3-state Potts model on the pyrochlore lattice, with J₁, J₂, J₃, J₃′ and J₅

The infinite pyrochlore lattice has sites (0,0,0), (1,1,0), (1,0,1), (0,1,1), repeated with periods (2,2,0), (2,0,2) and (0,2,2), with metric R² = x² + y² + z². Each site has one of 3 colours s, and H = Σ J δ(sᵢ, sⱼ), counting each pair once, with couplings labelled by symmetry class.

class | R² | example | pairs per site
1 | 2 | (0,0,0) to (1,1,0) | 3
2 | 6 | (0,0,0) to (2,−1,1) | 6
3 | 8 | (0,0,0) to (−2,2,0), no site at its midpoint | 3
3′ | 8 | (0,0,0) to (2,2,0), a site at its midpoint | 3
5 | 14 | (0,0,0) to (3,2,1) | 12

Bound the ground-state energy per site, E₀, for (J₁, J₂, J₃, J₃′, J₅) = (3, −1, 1, 1, 1), (5, 1, 1, −3, 2) and (3, 1, −2, 2, −1).

With spatial averages P = ⟨δ(sᵢ, sⱼ)⟩, the energy per site is E = 3J₁P₁ + 6J₂P₂ + 3J₃P₃ + 3J₃′P₃′ + 12J₅P₅. An inequality that holds in every state of a small cluster can be averaged over all the cluster's symmetry images. That makes it a linear constraint on these moments in any configuration, periodic or not. Below, a, b, c, … are the values on a cluster's sites, in order, and brackets give the classes of their pairs. Each step adds a constraint that the last optimum violates, and minimizes E again. The steps were picked from a wider search, with the final certificate known.

For (3, −1, 1, 1, 1), E = 9P₁ − 6P₂ + 3P₃ + 3P₃′ + 12P₅. Term by term, E ≥ −6 at the moments (P₁, P₂, P₃, P₃′, P₅) = (0, 1, 0, 0, 0).
On the triangle a (2,2,0), b (0,1,1), c (2,0,2) [ab, bc in class 2; ac in 3], weights 1, −1, 1 give ⟨Σ N²⟩ = 3 − 4P₂ + 2P₃ ≥ 1, or L₁ = 1 − 2P₂ + P₃ ≥ 0. Here N is the total weight of the sites of one colour, and 3 integers with a given sum have the least Σ N² when as equal as possible. It was −1 at the last optimum; now linear programming gives E ≥ −3 at (0, 1, 1, 0, 0).
On the tetrahedron a (−2,−2,0), b (0,0,0), c (1,0,1), d (0,1,1) [bc, bd, cd in 1; ab in 3′; ac, ad in 5], unit weights give ⟨Σ N²⟩ = 4 + 6P₁ + 2P₃′ + 4P₅ ≥ 4+1+1, or L₂ = −1 + 3P₁ + P₃′ + 2P₅ ≥ 0. It was −1; now E ≥ 0 at (0, 1, 1, 1, 0).
On the tetrahedron a (1,2,−1), b (−1,−1,0), c (0,1,1), d (2,0,2) [ac, bc, cd in 2; ab, ad, bd in 5], weights 1, 1, −1, 1 give ⟨Σ N²⟩ = 4 − 6P₂ + 6P₅ ≥ 1+1, or L₃ = 1 − 3P₂ + 3P₅ ≥ 0. It was −2; now E ≥ 1 at (0, 1/2, 0, 2/3, 1/6).
On the tetrahedron a (2,0,−2), b (2,−2,0), c (0,0,0), d (0,1,1) [cd in 1; ab, ac, bc in 3; ad, bd in 5], unit weights give ⟨Σ N²⟩ = 4 + 2P₁ + 6P₃ + 4P₅ ≥ 4+1+1, or L₄ = −1 + P₁ + 3P₃ + 2P₅ ≥ 0. It was −2/3; now E ≥ 15/11 at (2/11, 37/66, 4/33, 0, 5/22).
On the tetrahedron a (0,0,0), b (1,1,0), c (−1,2,1), d (−2,0,2) [ab in 1; ac, bc, cd in 2; ad in 3; bd in 5], weights 1, 1, −1, 1 give ⟨Σ N²⟩ = 4 + 2P₁ − 6P₂ + 2P₃ + 2P₅ ≥ 1+1, or L₅ = 1 + P₁ − 3P₂ + P₃ + P₅ ≥ 0. It was −5/33; now E ≥ 10/7 at (3/14, 43/84, 1/7, 0, 5/28).
On the tetrahedron a (0,−1,−1), b (0,0,0), c (2,2,0), d (2,0,2) [ab in 1; cd in 3; bc, bd in 3′; ac, ad in 5], unit weights give ⟨Σ N²⟩ = 4 + 2P₁ + 2P₃ + 4P₃′ + 4P₅ ≥ 4+1+1, or L₆ = −1 + P₁ + P₃ + 2P₃′ + 2P₅ ≥ 0. It was −2/7; now E ≥ 3/2 at (1/6, 1/2, 1/6, 1/6, 1/6).
The certificate is E − 3/2 = (5/2)L₂ + (3/2)L₃ + (3/4)L₄ + (1/2)L₅ + (1/4)L₆, in which no term is negative. From above, a search of periodic cells suggests colour 1 where x − z ≡ 0 mod 3; colour 2 for 1; otherwise colour 3 (12-site cell). Per cell 6 of 36, 36 of 72, 6 of 36, 6 of 36 and 24 of 144 pairs are alike, which matches the optimum, so E₀ = 3/2.
Relative to the ordering energy (a uniformly random configuration’s energy minus this one’s), 7 − 3/2 = 11/2, the gap went 136%, 82%, 27%, 9.1%, 2.5%, 1.3%, 0, and dropping one constraint reopens it to 27% (L₂), 14% (L₃), 9.1% (L₄), 1.8% (L₅) or 1.3% (L₆). As P₃′ = 1/6 − (1/6)L₂ − (1/6)L₃ − (1/4)L₄ + (1/6)L₅ + (7/12)L₆, any configuration within ε of E₀ has 1/6 − (1/3)ε ≤ P₃′ ≤ 1/6 + (7/3)ε.

For (5, 1, 1, −3, 2), E = 15P₁ + 6P₂ + 3P₃ − 9P₃′ + 24P₅. With L₁ to L₆, E ≥ −8 at (0, 0, 1/3, 1, 0).
On (0,0,0), (2,2,0), (2,0,2) [bc in 3; ab, ac in 3′], weights −1, 1, 1 give ⟨Σ N²⟩ = 3 + 2P₃ − 4P₃′ ≥ 1, or L₇ = 1 + P₃ − 2P₃′ ≥ 0. It was −2/3; now E ≥ −6 at (0, 0, 1, 1, 0).
On the tetrahedron a (3,3,0), b (1,0,1), c (0,1,1), d (2,0,2) [bc, bd in 1; cd in 2; ab, ac, ad in 5], unit weights give ⟨Σ N²⟩ = 4 + 4P₁ + 2P₂ + 6P₅ ≥ 4+1+1, or L₈ = −1 + 2P₁ + P₂ + 3P₅ ≥ 0. It was −1; now E ≥ 1 at (0, 1/2, 1, 1, 1/6).
On (0,0,0), (2,2,0), (3,1,2) [bc in 2; ab in 3′; ac in 5], weights 1, −1, 1 give ⟨Σ N²⟩ = 3 − 2P₂ − 2P₃′ + 2P₅ ≥ 1, or L₉ = 1 − P₂ − P₃′ + P₅ ≥ 0. It was −1/3; now E ≥ 3/2 at (0, 1/4, 1, 1, 1/4).
The certificate is E − 3/2 = 3L₇ + (15/2)L₈ + (3/2)L₉ + (3/2)(1 − P₃′). Take colour 1 at (0,0,0); colour 2 at (1,0,1); otherwise colour 3, with periods (2,2,0), (2,0,2), (0,2,2) (4-site cell). Per cell 2 of 12, 4 of 24, 12 of 12, 12 of 12 and 8 of 48 pairs are alike, and the moments are (1/6, 1/6, 1, 1, 1/6), so E₀ = 3/2.
Relative to the ordering energy, 13 − 3/2 = 23/2, the gap went 83%, 65%, 4.3%, 0, and dropping one constraint reopens it to 22% (L₇), 65% (L₈) or 4.3% (L₉).

For (3, 1, −2, 2, −1), E = 9P₁ + 6P₂ − 6P₃ + 6P₃′ − 12P₅. With L₁ to L₉, E ≥ −18 at (0, 0, 1, 0, 1).
On (0,0,0), (2,3,1), (3,1,2) [bc in 2; ab, ac in 5], weights −1, 1, 1 give ⟨Σ N²⟩ = 3 + 2P₂ − 4P₅ ≥ 1, or L₁₀ = 1 + P₂ − 2P₅ ≥ 0. It was −1; now E ≥ −12 at (0, 0, 1, 0, 1/2).
On (0,0,0), (−2,2,0), (1,0,1) [ac in 1; ab in 3; bc in 5], weights 1, −1, 1 give ⟨Σ N²⟩ = 3 + 2P₁ − 2P₃ − 2P₅ ≥ 1, or L₁₁ = 1 + P₁ − P₃ − P₅ ≥ 0. It was −1/2; now E ≥ −9 at (0, 0, 1/2, 0, 1/2).
On a (0,−1,−1), b (0,0,0), c (−2,2,0), d (1,0,1) [ab, bd in 1; ad in 2; bc in 3; ac, cd in 5], weights 1, 1, −1, 1 give ⟨Σ N²⟩ = 4 + 4P₁ + 2P₂ − 2P₃ − 4P₅ ≥ 1+1, or L₁₂ = 1 + 2P₁ + P₂ − P₃ − 2P₅ ≥ 0. It was −1/2; now E ≥ −15/2 at (1/2, 0, 1, 0, 1/2).
On the parallelogram a (0,0,0), b (2,2,0), c (1,0,1), d (3,2,1) [ac, bd in 1; bc in 2; cd in 3; ab in 3′; ad in 5], weights 1, 1, 1, −1 give ⟨Σ N²⟩ = 4 + 2P₂ − 2P₃ + 2P₃′ − 2P₅ ≥ 1+1, or L₁₃ = 1 + P₂ − P₃ + P₃′ − P₅ ≥ 0. It was −1/2; now E ≥ −7 at (1/3, 1/3, 2/3, 0, 2/3).
On a (3,0,−1), b (0,3,−1), c (0,0,0), d (1,1,0), e (2,2,0), f (3,3,0), g (1,0,1), k (0,1,1), l (3,2,1), m (2,3,1), with [ab] for δ(a, b), add these lines, whose means follow the arrows:
  3([gk] + [lm]) + 2([cg] + [ck] + [fl] + [fm]) − ([cd] + [ef]) − 2([dg] + [dk] + [el] + [em]) → 4P₁
  [ad] + [ae] + [bd] + [be] + [dl] + [dm] + [eg] + [ek] → 8P₂
  −([ag] + [al] + [bk] + [bm]) − 2([gl] + [km]) → −8P₃
  2([ce] + [df]) → 4P₃′
  −([ak] + [am] + [bg] + [bl]) − 3([cl] + [cm] + [fg] + [fk]) → −16P₅
  [ac] + [af] + [bc] + [bf] − 2([gm] + [kl]) → 0, in a further class 4, with R² = 10
  2[ab] − 2[cf] → 0, in a further class 7′, with R² = 18
Over 3¹⁰ states the least sum is −10, so L₁₄ = 5 + 2P₁ + 4P₂ − 4P₃ + 2P₃′ − 8P₅ ≥ 0. It was −1; now E ≥ −13/2 at (1/6, 0, 2/3, 0, 1/3).
On a (1,2,−1), b (0,0,0), c (1,1,0), d (2,2,0), e (1,0,1), f (3,1,2) [ac, ad, bc, be, cd, ce in 1; ab, de, df, ef in 2; cf in 3; ae, bd in 3′; af, bf in 5], weights 1, 1, 1, 1, 1, −1 give ⟨Σ N²⟩ = 6 + 12P₁ − 2P₃ + 4P₃′ − 4P₅ ≥ 4+1+1, or L₁₅ = 6P₁ − P₃ + 2P₃′ − 2P₅ ≥ 0. It was −1/3; now E ≥ −135/22 at (5/22, 0, 7/11, 0, 4/11).
On the tetrahedron a (0,0,0), b (2,3,1), c (3,1,2), d (1,2,3) [bc, bd, cd in 2; ab, ac, ad in 5], weights −1, 1, 1, 1 give ⟨Σ N²⟩ = 4 + 6P₂ − 6P₅ ≥ 1+1, or L₁₆ = 1 + 3P₂ − 3P₅ ≥ 0. It was −1/11; now E ≥ −61/10 at (7/30, 1/30, 2/3, 0, 11/30).
On a (2,1,−1), b (1,2,−1), c (0,0,0), d (1,1,0), e (2,2,0), f (1,0,1), g (0,1,1) [ab, ad, ae, bd, be, cd, cf, cg, de, df, dg, fg in 1; ac, af, bc, bg, ef, eg in 2; ag, bf, ce in 3′], unit weights give ⟨Σ N²⟩ = 7 + 24P₁ + 12P₂ + 6P₃′ ≥ 9+4+4, or L₁₇ = −5 + 12P₁ + 6P₂ + 3P₃′ ≥ 0. It was −2; now E ≥ −35/6 at (5/18, 5/18, 8/9, 0, 7/18).
The certificate is E + 35/6 = (13/10)L₁₄ + (4/5)L₁₅ + (2/15)L₁₇ + (7/5)P₃′. Take colour 1 at (1,0,1), (0,1,1), (3,2,1), (2,3,1), (0,−1,3), (−1,0,3), (2,1,3), (1,2,3); colour 2 at (1,2,−1), (0,0,0), (1,1,0), (−2,2,0), (−1,3,0), (−1,2,1), (0,−2,2), (−2,0,2), (3,1,2), (1,3,2), (3,0,3), (1,0,5); otherwise colour 3, with periods (4,4,0), (4,0,4), (0,4,4) (32-site cell). Per cell 28 of 96, 56 of 192, 96 of 96, 0 of 96 and 112 of 384 pairs are alike, and the moments are (7/24, 7/24, 1, 0, 7/24), so −35/6 ≤ E₀ ≤ −41/8. The gap, (13/10)·(5/12) + (4/5)·(1/6) + (2/15)·(1/4) = 17/24, comes from L₁₄ = 5/12, L₁₅ = 1/6 and L₁₇ = 1/4. The search did not close it.
Relative to the ordering energy, 1 + 41/8 = 49/8, the gap went 210%, 112%, 63%, 39%, 31%, 22%, 17%, 16%, 12%, and dropping one constraint widens it to 31% (L₁₄), 22% (L₁₅) or 16% (L₁₇). The simpler choice of colour 1 at (1,1,0), (3,3,0), (0,1,1), (0,3,3); colour 2 at (0,0,0), (3,2,1), (2,3,1), (1,2,3), (0,0,4), (1,1,4); otherwise colour 3, with periods (2,0,2), (0,4,0), (4,0,−4) (16-site cell) has moments (5/24, 1/3, 5/12, 1/4, 1/2), so the certificate's nonzero terms are L₁₄ = 19/12, L₁₅ = 1/3, L₁₇ = 1/4 and P₃′ = 1/4, and it lies (13/10)·(19/12) + (4/5)·(1/3) + (2/15)·(1/4) + (7/5)·(1/4) = 65/24 above the lower bound.

The searches whose results were kept took 0.3 s, with candidate clusters and inequalities already listed.